Both bounds from the moments of r₁₂: masses 3 and 1 with the repulsion e^(−r/2)/(2r)

In the 3D continuum, two particles around a fixed centre have, in scaled units,
H = p₁²/6 + p₂²/2 − 1/r₁ − 1/r₂ + V, with V = e^(−r₁₂/2)/(2r₁₂).
Bound the lowest energy E.

Final and intermediate bounds are rounded outwards (lower ones down, upper ones up), with their terms rounded in the safe direction and Δ down. Gaps come from the printed bounds.

1. The bare state. Without V the ground state is φ = exp(−3r₁ − r₂), at −2, and the next level is 3/8 higher. That alone gives E ≥ −2. Convolving the two clouds gives u = r₁₂ the density −(81u/64 − 81u²/16)e^(−2u) + (81u/64 + 27u²/16)e^(−6u), so
⟨u⟩ = 205/128, ⟨u²⟩ = 10/3, ⟨u³⟩ = 9851/1152, ⟨u⁴⟩ = 235/9;
⟨ue^(u/2)⟩ = 77250/14641, ⟨u²e^(u/2)⟩ ≈ 14.51635, ⟨u³e^(u/2)⟩ ≈ 49.34668, ⟨u⁴e^(u/2)⟩ ≈ 200.0135, ⟨u⁵e^(u/2)⟩ ≈ 942.2384;
⟨e^(−u/2)/u⟩ = 9099/16900, ⟨e^(−u/2)⟩ ≈ 0.4877451, ⟨ue^(−u/2)⟩ ≈ 0.6304892, ⟨u²e^(−u/2)⟩ ≈ 1.057505, ⟨u³e^(−u/2)⟩ ≈ 2.182583.

2. Lower bounds. For any f(u), write ⟨f⟩φ as fφ plus a part orthogonal to φ. A state's overlap with the first is limited by its ⟨V⟩, and with the second by its excitation energy, through Cauchy–Schwarz. So E ≥ −2 + Δ whenever 0 < Δ < 3/8 and ⟨f⟩²/Δ ≥ ⟨f²/V⟩ + Var f/(3/8 − Δ).
f = 1 is Bazley's choice: ⟨1/V⟩ ≤ 10.553 allows Δ = 0.0947, so E ≥ −1.9053.
f = 1 − 0.22u: f² = 1 − 0.44u + 0.0484u², ⟨f⟩ ≥ 0.64765, ⟨f²/V⟩ ≤ 2.5550 and Var f ≤ 0.03719. As 0.64765²/0.1540 ≥ 2.5550 + 0.03719/(3/8 − 0.1540), E ≥ −1.846.
f = 1 − 0.38u + 0.035u²: f² = 1 − 0.76u + 0.2144u² − 0.0266u³ + 0.001225u⁴, ⟨f⟩ ≥ 0.50807, ⟨f²/V⟩ ≤ 1.3154 and Var f ≤ 0.04387. As 0.50807²/0.1689 ≥ 1.3154 + 0.04387/(3/8 − 0.1689), E ≥ −1.8311.

3. Upper bounds. The trial state g(u)φ lies ⟨(2/3)g′² + Vg²⟩/⟨g²⟩ above −2.
g = 1: E ≤ −2 + 0.26921 ≤ −1.7307.
g = 1 + 0.44u: g² = 1 + 0.88u + 0.1936u² and g′² = 0.1936, so E ≤ −2 + (0.1291 + 0.54485)/3.0547 ≤ −1.7793.
g = 1 + 0.3u + 0.04u²: g² = 1 + 0.6u + 0.17u² + 0.024u³ + 0.0016u⁴ and g′² = 0.09 + 0.048u + 0.0064u², so E ≤ −2 + (0.1255 + 0.48356)/2.7746 ≤ −1.7804.

Result: −1.8311 ≤ E ≤ −1.7804. Relative to the trial energy's rise above step 1, 0.2196, the gaps are 56.9% (constant f), 29.9% (linear f) and 23.1% (quadratic f).

Second case. Two particles around a fixed centre have, in scaled units,
H = p₁²/6 + p₂²/2 − 1/r₁ − 1/r₂ + V, with V = e^(−r₁₂/2)/(3r₁₂).

1. The bare state. Without V the ground state is φ = exp(−3r₁ − r₂), at −2, and the next level is 3/8 higher. That alone gives E ≥ −2. Convolving the two clouds gives u = r₁₂ the density −(81u/64 − 81u²/16)e^(−2u) + (81u/64 + 27u²/16)e^(−6u), so
⟨u⟩ = 205/128, ⟨u²⟩ = 10/3, ⟨u³⟩ = 9851/1152, ⟨u⁴⟩ = 235/9;
⟨ue^(u/2)⟩ = 77250/14641, ⟨u²e^(u/2)⟩ ≈ 14.516346, ⟨u³e^(u/2)⟩ ≈ 49.346684, ⟨u⁴e^(u/2)⟩ ≈ 200.01347, ⟨u⁵e^(u/2)⟩ ≈ 942.23836;
⟨e^(−u/2)/u⟩ = 9099/16900, ⟨e^(−u/2)⟩ ≈ 0.48774511, ⟨ue^(−u/2)⟩ ≈ 0.63048918, ⟨u²e^(−u/2)⟩ ≈ 1.0575046, ⟨u³e^(−u/2)⟩ ≈ 2.1825829.

2. Lower bounds. Now E ≥ −2 + Δ whenever 0 < Δ < 3/8 and ⟨f⟩²/Δ ≥ ⟨f²/V⟩ + Var f/(3/8 − Δ).
f = 1 is Bazley's choice: ⟨1/V⟩ ≤ 15.829 allows Δ = 0.0631, so E ≥ −1.9369.
f = 1 − 0.22u: f² = 1 − 0.44u + 0.0484u², ⟨f⟩ ≥ 0.64765, ⟨f²/V⟩ ≤ 3.8324 and Var f ≤ 0.03719. As 0.64765²/0.1056 ≥ 3.8324 + 0.03719/(3/8 − 0.1056), E ≥ −1.8944.
f = 1 − 0.4u + 0.038u²: f² = 1 − 0.8u + 0.236u² − 0.0304u³ + 0.001444u⁴, ⟨f⟩ ≥ 0.48604, ⟨f²/V⟩ ≤ 1.7677 and Var f ≤ 0.04693. As 0.48604²/0.1209 ≥ 1.7677 + 0.04693/(3/8 − 0.1209), E ≥ −1.8791.

3. Upper bounds. The trial state g(u)φ lies ⟨(2/3)g′² + Vg²⟩/⟨g²⟩ above −2.
g = 1: E ≤ −2 + 0.17947 ≤ −1.8205.
g = 1 + 0.25u: g² = 1 + 0.5u + 0.0625u² and g′² = 0.0625, so E ≤ −2 + (0.04167 + 0.27390)/2.0091 ≤ −1.8429.
A quadratic term would gain less than 0.0003 (uncertified).

Result: −1.8791 ≤ E ≤ −1.8429. Relative to the trial energy's rise above step 1, 0.1571, the gaps are 59.8% (constant f), 32.8% (linear f) and 23.0% (quadratic f).

Third case. Two particles around a fixed centre have, in scaled units,
H = p₁²/6 + p₂²/2 − 1/r₁ − 1/r₂ + V, with V = e^(−r₁₂/2)/(4r₁₂).

1. The bare state. Without V the ground state is φ = exp(−3r₁ − r₂), at −2, and the next level is 3/8 higher. That alone gives E ≥ −2. Convolving the two clouds gives u = r₁₂ the density −(81u/64 − 81u²/16)e^(−2u) + (81u/64 + 27u²/16)e^(−6u), so
⟨u⟩ = 205/128, ⟨u²⟩ = 10/3, ⟨u³⟩ = 9851/1152, ⟨u⁴⟩ = 235/9;
⟨ue^(u/2)⟩ = 77250/14641, ⟨u²e^(u/2)⟩ ≈ 14.51635, ⟨u³e^(u/2)⟩ ≈ 49.34668, ⟨u⁴e^(u/2)⟩ ≈ 200.0135, ⟨u⁵e^(u/2)⟩ ≈ 942.2384;
⟨e^(−u/2)/u⟩ = 9099/16900, ⟨e^(−u/2)⟩ ≈ 0.4877451, ⟨ue^(−u/2)⟩ ≈ 0.6304892, ⟨u²e^(−u/2)⟩ ≈ 1.057505, ⟨u³e^(−u/2)⟩ ≈ 2.182583.

2. Lower bounds. Now E ≥ −2 + Δ whenever 0 < Δ < 3/8 and ⟨f⟩²/Δ ≥ ⟨f²/V⟩ + Var f/(3/8 − Δ).
f = 1 is Bazley's choice: ⟨1/V⟩ ≤ 21.106 allows Δ = 0.04737, so E ≥ −1.95263.
f = 1 − 0.23u: f² = 1 − 0.46u + 0.0529u², ⟨f⟩ ≥ 0.63164, ⟨f²/V⟩ ≤ 4.8368 and Var f ≤ 0.04065. As 0.63164²/0.08019 ≥ 4.8368 + 0.04065/(3/8 − 0.08019), E ≥ −1.91981.
f = 1 − 0.42u + 0.042u²: f² = 1 − 0.84u + 0.2604u² − 0.03528u³ + 0.001764u⁴, ⟨f⟩ ≥ 0.46734, ⟨f²/V⟩ ≤ 2.1523 and Var f ≤ 0.04866. As 0.46734²/0.09392 ≥ 2.1523 + 0.04866/(3/8 − 0.09392), E ≥ −1.90608.

3. Upper bounds. The trial state g(u)φ lies ⟨(2/3)g′² + Vg²⟩/⟨g²⟩ above −2.
g = 1: E ≤ −2 + 0.13461 = −1.86539.
g = 1 + 0.17u: g² = 1 + 0.34u + 0.0289u² and g′² = 0.0289, so E ≤ −2 + (0.01927 + 0.18062)/1.6408 ≤ −1.87817.
A quadratic term would gain less than 0.0003 (uncertified).

Result: −1.90608 ≤ E ≤ −1.87817. Relative to the trial energy's rise above step 1, 0.12183, the gaps are 61.1% (constant f), 34.2% (linear f) and 22.9% (quadratic f).